Choosing N-representability conditions beyond P, Q and G: 11 electrons in 8 orbitals of HC≡C···H···F with H1 1.17 Å from C2 and 1.33 Å from F

The reacting complex HC≡C···H···F, with H1 1.17 Å from C2 and 1.33 Å from F, in a straight line. It lies along z. Bond lengths in Å: C2–C3 1.19. We keep 11 electrons in 8 atom-centred combinations of ROHF/cc-pVDZ orbitals of the doublet, and freeze the other 12. They are 1 = s(F), 2 = s(H1), 3 = sp(C2→H1), 4 = pz(F), 5 = px(F), 6 = py(F), 7 = py(C2), 8 = py(C3).

H = Σ h_pq E_pq + ½ Σ (pq|rs)(E_pq E_rs − δ_qr E_ps), where E_pq = a_p†a_q + b_p†b_q, and a and b annihilate up and down electrons. Our bounds are for this finite model, defined by these rounded integrals, with h_pq = h_qp, (pq|rs) = (qp|rs) = (rs|pq) and all others zero. Repulsion integrals under 3 were replaced by their mean field. All energies are in millihartree.
h11 = −7448, h22 = −4215, h33 = −3645, h44 = −6589, h55 = −6447, h66 = −6452, h77 = −3111, h88 = −2163, h12 = −176, h13 = −74, h14 = 160, h23 = −312, h24 = 45, h34 = 47, h67 = 12, h68 = −12, h78 = −141
(11|11) = 918, (11|22) = 416, (11|33) = 251, (11|44) = 875, (11|55) = 855, (11|66) = 856, (11|77) = 211, (11|88) = 143, (22|22) = 851, (22|33) = 500, (22|44) = 410, (22|55) = 389, (22|66) = 388, (22|77) = 374, (22|88) = 211, (33|33) = 797, (33|44) = 246, (33|55) = 241, (33|66) = 241, (33|77) = 624, (33|88) = 319, (44|44) = 912, (44|55) = 798, (44|66) = 799, (44|77) = 207, (44|88) = 142, (55|55) = 862, (55|66) = 778, (55|77) = 205, (55|88) = 141, (66|66) = 864, (66|77) = 206, (66|88) = 141, (77|77) = 645, (77|88) = 365, (88|88) = 636
(12|12) = 7, (14|14) = 173, (15|15) = 171, (16|16) = 172, (23|23) = 13, (24|24) = 13, (25|25) = 4, (26|26) = 4, (27|27) = 4, (37|37) = 82, (38|38) = 5, (45|45) = 44, (46|46) = 44, (56|56) = 42, (78|78) = 7
(11|13) = 23, (11|14) = −40, (11|23) = −12, (11|24) = 29, (11|34) = −13, (11|67) = −3, (11|68) = 3, (11|78) = −3, (22|12) = −31, (22|13) = −6, (22|14) = −80, (22|23) = 10, (22|24) = −31, (22|34) = 4, (22|67) = 3, (22|78) = −11, (33|12) = −24, (33|14) = −34, (33|23) = −5, (33|24) = −5, (33|34) = −10, (33|67) = −4, (33|78) = −18, (44|12) = 6, (44|13) = 20, (44|23) = −12, (44|24) = 34, (44|34) = −12, (44|67) = −3, (44|68) = 3, (44|78) = −3, (55|13) = 20, (55|14) = −12, (55|23) = −10, (55|24) = 26, (55|34) = −11, (55|67) = −3, (55|68) = 3, (55|78) = −3, (66|13) = 20, (66|14) = −12, (66|23) = −10, (66|24) = 27, (66|34) = −11, (66|67) = −3, (66|68) = 3, (66|78) = −3, (77|12) = −15, (77|14) = −24, (77|23) = −14, (77|24) = −4, (77|34) = −5, (77|67) = −6, (77|78) = −3, (88|12) = −6, (88|14) = −12, (88|23) = −3, (88|67) = −3, (88|78) = −4
(12|14) = 13, (12|23) = −3, (13|14) = −3, (14|23) = 4, (14|24) = 19, (14|34) = 3, (15|25) = 6, (15|35) = 5, (15|45) = 5, (16|26) = 6, (16|27) = 3, (16|36) = 5, (16|37) = 4, (16|46) = 5, (24|34) = −3, (26|37) = 3, (37|38) = −13

How cheaply can we bound the energy E of the lowest doublet to within 7? The variational 2-RDM (two-electron reduced density matrix) lower bound, or bootstrap, is a semidefinite program. Its unknowns are the one- and two-body moments (expectation values), and it minimizes ⟨H⟩ under conditions that the true state meets. The moments that it finds, the minimizer, need not be those of any state. They can be taken real, and averaged over spin rotations and the changes of orbitals' signs that leave H unchanged. For an open shell, averaging over rotations makes the program smaller but the bound weaker. We start with the sum rules ⟨N⟩ = 11, ⟨E_pq N⟩ = 11⟨E_pq⟩ and ⟨S²⟩ = ¾, and with ⟨O†O⟩ ≥ 0 for every O that removes two electrons (the P condition), adds two (Q) or moves one (G). At each step we try further conditions, going on to larger ones, up to a limit, if none gains much. We shortlist them by their results, and from that list keep the cheapest that meets the target, or else the cheapest that gains at least half as much as the best.

For orbital 1, say, n1 = E11, m1 = 2 − n1, q1 = n1 − 1, S1 is its spin, and z1 and s1 project on zero and single occupation. A configuration lists the number of electrons in each orbital. The upper bound comes from a truncated configuration-interaction (CI) trial state, here multireference CISD (up to two electrons moved from 21112211 or 20212211), at −35673.44. Its main configurations, with their weights rounded down, are 21112211 32.4%, 20212211 14.6%, 21112220 10.2%, 20122211 6.8%, 22012211 6.7%, 21112202 5.9%. We build several such states with the help of full CI, which is affordable here, and pick one with a small error. Full CI also guides the search, by showing how much is left to gain. Numbers are computed in floating point unless they are called proved. Proved bounds are rounded outwards. Unproved energies and gains can be off by 1 in their last digit, as we round them so that they add up. Working uses the printed numbers, an expectation value given without working uses the unrounded moments, and a 0 may be a small number rounded.

Step 1. P, Q and G give −35699.82, which leaves a gap of 26.38. We show a few of the moments, rounded, in units of 10⁻³. We mostly pick ones that differ a lot from the trial state's, or that a test below depends on.
moment | meaning | trial state | minimizer
q4 | excess electrons in pz(F) | 140 | 459
q7 | excess electrons in py(C2) | 91 | −185
q8 | excess electrons in py(C3) | −90 | −231
q2q4 | excess electrons in s(H1) times excess electrons in pz(F) | −111 | −222
S3·S4 | spin correlation of sp(C2→H1) and pz(F) | 80 | 30
E21 | an electron from s(F) to s(H1) | 198 | 235
E42 | an electron from s(H1) to pz(F) | −381 | −434
Against the trial state, the minimizer changes the terms of H that move no electrons by −65.1. Among the others, it saves most on moving an electron from s(H1) to pz(F) (−25.9), then an electron from s(F) to s(H1) (−19.2), then an electron from sp(C2→H1) to pz(F) (−17.3).

To find the numbered tests, we scan thousands of simple inequalities at the minimizer, and pick a few that it breaks, favouring short ones with a large estimated gain.

(1) X = −q7 − q8, or 2 less the electrons in py(C2) and py(C3), takes integer values, so X² ≥ X.
⟨X⟩ = ⟨−q7 − q8⟩ = −(−185) − (−231) = 416
⟨X²⟩ = ⟨2 − s7 − s8 + 2 q7q8⟩ = 2000 − 597 − 652 + 2(−179) = 393
⟨½X(X − 1)⟩ = ½(393) − ½(416) = −11.5, which is impossible. The trial state gives 1.3.

(2) An odd number of electrons in s(F), s(H1), sp(C2→H1) and pz(F) leaves a net spin. With Y = m1 − q2 − q3 − q4 and T = S1 + S2 + S3 + S4, Y + 2Tz is odd, so its square is at least 1, and averaging over rotations gives 3Y² + 4T² ≥ 3.
⟨Y²⟩ = ⟨3 + m1 + 2 z1 − s2 − s3 − s4 − 2 m1q2 − 2 m1q3 − 2 m1q4 + 2 q2q3 + 2 q2q4 + 2 q3q4⟩ = 3000 + 48 + 2(0) − 568 − 539 − 531 − 2(16) − 2(20) − 2(36) + 2(−346) + 2(−222) + 2(146) = 422
⟨T²⟩ = ⟨¾ s1 + ¾ s2 + ¾ s3 + ¾ s4 + 2 S1·S2 + 2 S1·S3 + 2 S1·S4 + 2 S2·S3 + 2 S2·S4 + 2 S3·S4⟩ = ¾(48) + ¾(568) + ¾(539) + ¾(531) + 2(−23) + 2(−7) + 2(−3) + 2(−321) + 2(−124) + 2(30) = 368.5
⟨3Y² + 4T² − 3⟩ = 3(422) + 4(368.5) − 3000 = −260, which is impossible. The trial state gives 10.2.

Erdahl's T1 condition is ⟨O†O + OO†⟩ ≥ 0 for any sum O of products of three annihilators. The three-body terms cancel. T2 is like T1, but for products of a creator followed by two annihilators. Braces limit O to some orbitals. Three sets in braces give the orbitals for each of O's three factors. Doublet or quartet limits O to that spin. We can ask that a few orbitals have a positive reduced density matrix, with only the electron numbers and spins that the other orbitals can complete. Its higher moments are new unknowns, shared with any other condition on those orbitals.
A condition's cost is its number of Lagrange multipliers: one for an equation or inequality, and r(r + 1)/2 for each spin block with r rows, which makes 6304 for P, Q and G. Its least eigenvalue is that of its matrix at the current minimizer, in the moments' units, with a row for each distinct product of operators. Its gain is the rise in the bound when we add it and solve again. A density matrix has a row for each allowed state. Higher moments are chosen to make the least eigenvalue as large as possible, even where kept conditions share them.
To search for good orbitals for a type of condition, we estimate the gains of many choices, solve with up to three of the most promising, and list the best. Other candidates may just take the orbitals of a numbered test. In all we solve with 12 conditions, and list 8.
condition | cost | least eigenvalue | gain
(1) alone | 1 | – | 1.31
(2) alone | 1 | – | 3.09
density matrix of {7,8} | 15 | −3.5 | 3.21
doublet T2 on {1,2,3,4}†{7,8}{7,8} | 136 | −15 | 4.64
T2 on {1,2,3,4}†{7,8}{7,8} | 146 | −15 | 4.77
density matrix of {1,2,3,4} | 847 | −0.27 | 8.57
T1 on {1,2,3,4,7} | 875 | −12 | 6.23
T1 on {2,7}{1,3,4,8}{2,3,7,8} | 925 | −16 | 9.18
We keep doublet T2 on {1,2,3,4}†{7,8}{7,8}, and the gap falls to 21.74.

Step 2.
moment | meaning | trial state | minimizer
q4 | excess electrons in pz(F) | 140 | 453
q7 | excess electrons in py(C2) | 91 | −174
q8 | excess electrons in py(C3) | −90 | −228
E21 | an electron from s(F) to s(H1) | 198 | 234
E42 | an electron from s(H1) to pz(F) | −381 | −439

(3) X = m6 − q7 − q8, or 4 less the electrons in py(F), py(C2) and py(C3), takes integer values, so X² ≥ X.
⟨X⟩ = ⟨m6 − q7 − q8⟩ = 32 − (−174) − (−228) = 434
⟨X²⟩ = ⟨2 + m6 + 2 z6 − s7 − s8 − 2 m6q7 − 2 m6q8 + 2 q7q8⟩ = 2000 + 32 + 2(0) − 588 − 650 − 2(6) − 2(−2) + 2(−184) = 418
⟨½X(X − 1)⟩ = ½(418) − ½(434) = −8, which is impossible. The trial state gives 0.6.

T2′ extends T2 by letting each of its two squares add its own single annihilators, on any of the same orbitals, to O.
We solve with 11 conditions, and list 8.
condition | cost | least eigenvalue | gain
(3) alone | 1 | – | 0.25
(3) for every choice of orbitals | 56 | – | 0.25
density matrix of {3,7,8} | 104 | −0.67 | 2.64
doublet T2 on {7,8}†{3,4}{6,7,8} | 300 | −12 | 0.82
T2′ on {6,7,8} | 606 | −4.2 | 0.29
T1 on {2,7,8}{3,7,8}{2,3,4,8} | 650 | −14 | 3.62
T2 on {3,7,8}†{7,8}{3,4,7} | 681 | −11 | 0.64
T1 on {2,7}{1,3,4,8}{2,3,7,8} | 925 | −14 | 5.63
We keep T1 on {2,7,8}{3,7,8}{2,3,4,8}, and the gap falls to 18.12.

Step 3.
moment | meaning | trial state | minimizer
q4 | excess electrons in pz(F) | 140 | 466
s4 | pz(F) singly occupied | 830 | 523
q2q4 | excess electrons in s(H1) times excess electrons in pz(F) | −111 | −218
S6·S8 | spin correlation of py(F) and py(C3) | 0 | 11
E42 | an electron from s(H1) to pz(F) | −381 | −426

(4) X = q2 + q3 + q4 − m1, the electrons in s(F), s(H1), sp(C2→H1) and pz(F) less 5, takes integer values, so X² ≥ X.
⟨X⟩ = ⟨q2 + q3 + q4 − m1⟩ = −246 + 276 + 466 − 48 = 448
⟨X²⟩ = ⟨3 + m1 + 2 z1 − s2 − s3 − s4 − 2 m1q2 − 2 m1q3 − 2 m1q4 + 2 q2q3 + 2 q2q4 + 2 q3q4⟩ = 3000 + 48 + 2(0) − 561 − 536 − 523 − 2(16) − 2(19) − 2(35) + 2(−348) + 2(−218) + 2(139) = 434
⟨½X(X − 1)⟩ = ½(434) − ½(448) = −7, which is impossible. The trial state gives 0.6.

(5) While py(F) holds one electron, the other orbitals have spin 0 or 1, to make ½ in all. Then S6·S = ½(S² + S6² − (S − S6)²) is ¾ or −¼. So S6·S ≤ ¾ s6.
⟨S6·S⟩ = ⟨¾ s6 + S1·S6 + S2·S6 + S3·S6 + S4·S6 + S5·S6 + S6·S7 + S6·S8⟩ = ¾(66) + 0 + 2 + 3 + 0 + 0 + (−6) + 11 = 59.5
⟨¾ s6 − S6·S⟩ = ¾(66) − 59.5 = −10, which is impossible. The trial state gives 0.5.

We solve with 12 conditions, and list 9.
condition | cost | least eigenvalue | gain
(4) alone | 1 | – | 0.23
(5) alone | 1 | – | 0.07
(5) for every choice of orbitals | 8 | – | 0.24
T2 on {7,8}†{6,7,8}{6,7,8} | 192 | −8.4 | 0.15
T2′ on {6,7,8} | 606 | −12 | 0.42
density matrix of {1,2,3,4} | 847 | −0.24 | 6.45
T1 on {1,2,3,4,7} | 875 | −8.9 | 4.87
T1 on {2,7}{1,3,4,8}{2,3,7,8} | 925 | −6.5 | 2.65
T1 on {2,7,8}{6,7,8}{3,4,7,8} | 1039 | −6.1 | 1.17
We keep the density matrix of {1,2,3,4}, and the gap falls to 11.67.

Step 4. The unit is now 10⁻⁴.
moment | meaning | trial state | minimizer
q4 | excess electrons in pz(F) | 1399 | 3982
q7 | excess electrons in py(C2) | 913 | −1084
s4 | pz(F) singly occupied | 8299 | 5826
E21 | an electron from s(F) to s(H1) | 1975 | 2298
E42 | an electron from s(H1) to pz(F) | −3806 | −4176
Against the trial state, the minimizer changes the terms of H that move no electrons by −33.6. Among the others, it saves most on moving an electron from s(H1) to pz(F) (−16.8), then an electron from s(F) to s(H1) (−16.4), then an electron from sp(C2→H1) to pz(F) (−12.1).

We solve with 10 conditions, and list 6.
condition | cost | least eigenvalue | gain
T2 on {6,7,8}†{6,7}{6,8} | 276 | −15 | 0.08
T2′ on {6,7,8} | 606 | −74 | 0.48
density matrix of {3,6,7,8} | 847 | −2.8 | 2.42
T1 on {1,2,3,4,7} | 875 | −15 | 0.34
T1 on {2,3,6,7,8} | 875 | −54 | 1.25
T1 on {7,8}{6,7,8}{1,2,3,4,6,8} | 911 | −49 | 2.08
The last addition has cut the gain of T1 on {1,2,3,4,7} from 4.87 to 0.34. We keep the density matrix of {3,6,7,8}, and the gap falls to 9.25.

Step 5.
moment | meaning | trial state | minimizer
q4 | excess electrons in pz(F) | 1399 | 3552
q7 | excess electrons in py(C2) | 913 | −824
s4 | pz(F) singly occupied | 8299 | 6235
E21 | an electron from s(F) to s(H1) | 1975 | 2268
E42 | an electron from s(H1) to pz(F) | −3806 | −4149

We solve with 18 conditions, and list 12.
condition | cost | least eigenvalue | gain
T1 on {7}{1,3,4}{2,3,4} | 126 | −23 | 0.05
density matrices of {1,2,5}, {1,2,6}, {1,2,7} and {1,2,8} | 416 | −0.01 | 0.00
T2′ on {1,2,3} | 606 | 0.58 | 0.00
T2 on {1,2,3,4}†{7,8}{6,7,8} | 606 | −7.2 | 0.05
density matrix of {2,3,4,7} | 847 | −1.2 | 1.66
T1 on {1,2,3,4,7} | 875 | −26 | 0.15
quartet T2 on {2,3,4,7}†{1,3,4,7,8}{2,3,4,7,8} | 1830 | −18 | 0.41
T1 on {2,3,7,8}{3,4,7,8}{1,2,4,7,8} | 2226 | −39 | 0.88
T1 on {1,2,3,4,7,8} | 2695 | −39 | 0.91
T2 on {1,2,3,4,7,8}†{2,3,7,8}{2,3,4,7,8} | 12270 | −36 | 0.37
all of T1 | 15792 | −44 | 1.48
T2 on {1,2,3,4,6,7,8}†{2,3,4,7,8}{2,3,6,7,8} | 34006 | −42 | 0.72
We keep the density matrix of {2,3,4,7}, and the gap falls to 7.59.

Step 6.
moment | meaning | trial state | minimizer
q4 | excess electrons in pz(F) | 1399 | 3289
q7 | excess electrons in py(C2) | 913 | −547
s4 | pz(F) singly occupied | 8299 | 6482
E21 | an electron from s(F) to s(H1) | 1975 | 2249
E42 | an electron from s(H1) to pz(F) | −3806 | −4124

We solve with 4 conditions, and list 3.
condition | cost | least eigenvalue | gain
T1 on {1,2,3,4,6,7,8} | 6958 | −28 | 0.89
T2′ on {1,2,3,4,7} | 10455 | −34 | 0.64
all of T1 | 15792 | −28 | 0.90
We keep T1 on {1,2,3,4,6,7,8}, and the gap falls to 6.70.

These six additions cost 10285, and meet the target. Leaving out each addition in turn would lose 0.00, 0.00, 0.96, 0.39, 1.08 and 0.89. So T1 on {2,7,8}{3,7,8}{2,3,4,8}, the costliest that the target can spare, could now be dropped, which would save 650 and leave a gap of 6.70. For comparison, P, Q and G would leave 9.52 with all of T1 at a cost of 15792, or 5.61 with all of T2′ at a cost of 164856.

For the member of the multiplet with Sz = S, which S₊ annihilates, instead of the average over rotations, P, Q and G alone would cost 18200 and leave an energy gap of 14.11.

For the conditions that we kept, the Lagrange multipliers write H as a constant plus terms with nonnegative expectation values (a sum-of-squares certificate, too long to print). Rounding them and the trial state, checking in exact arithmetic and rounding the result outwards proves −35680.14 ≤ E ≤ −35673.43.
Evaluating the certificate in the trial state shows where the remaining gap is, rounded so as to add up: 0.31 in P, 0.19 in Q, 2.91 in G, 1.24 in the density matrix of {1,2,3,4}, 0.44 in the density matrix of {3,6,7,8}, 0.43 in the density matrix of {2,3,4,7} and 1.18 in T1 on {1,2,3,4,6,7,8}. The other conditions have under 0.01 each. Full CI gives −35677.34, so 3.90 of the gap is the trial state's own error.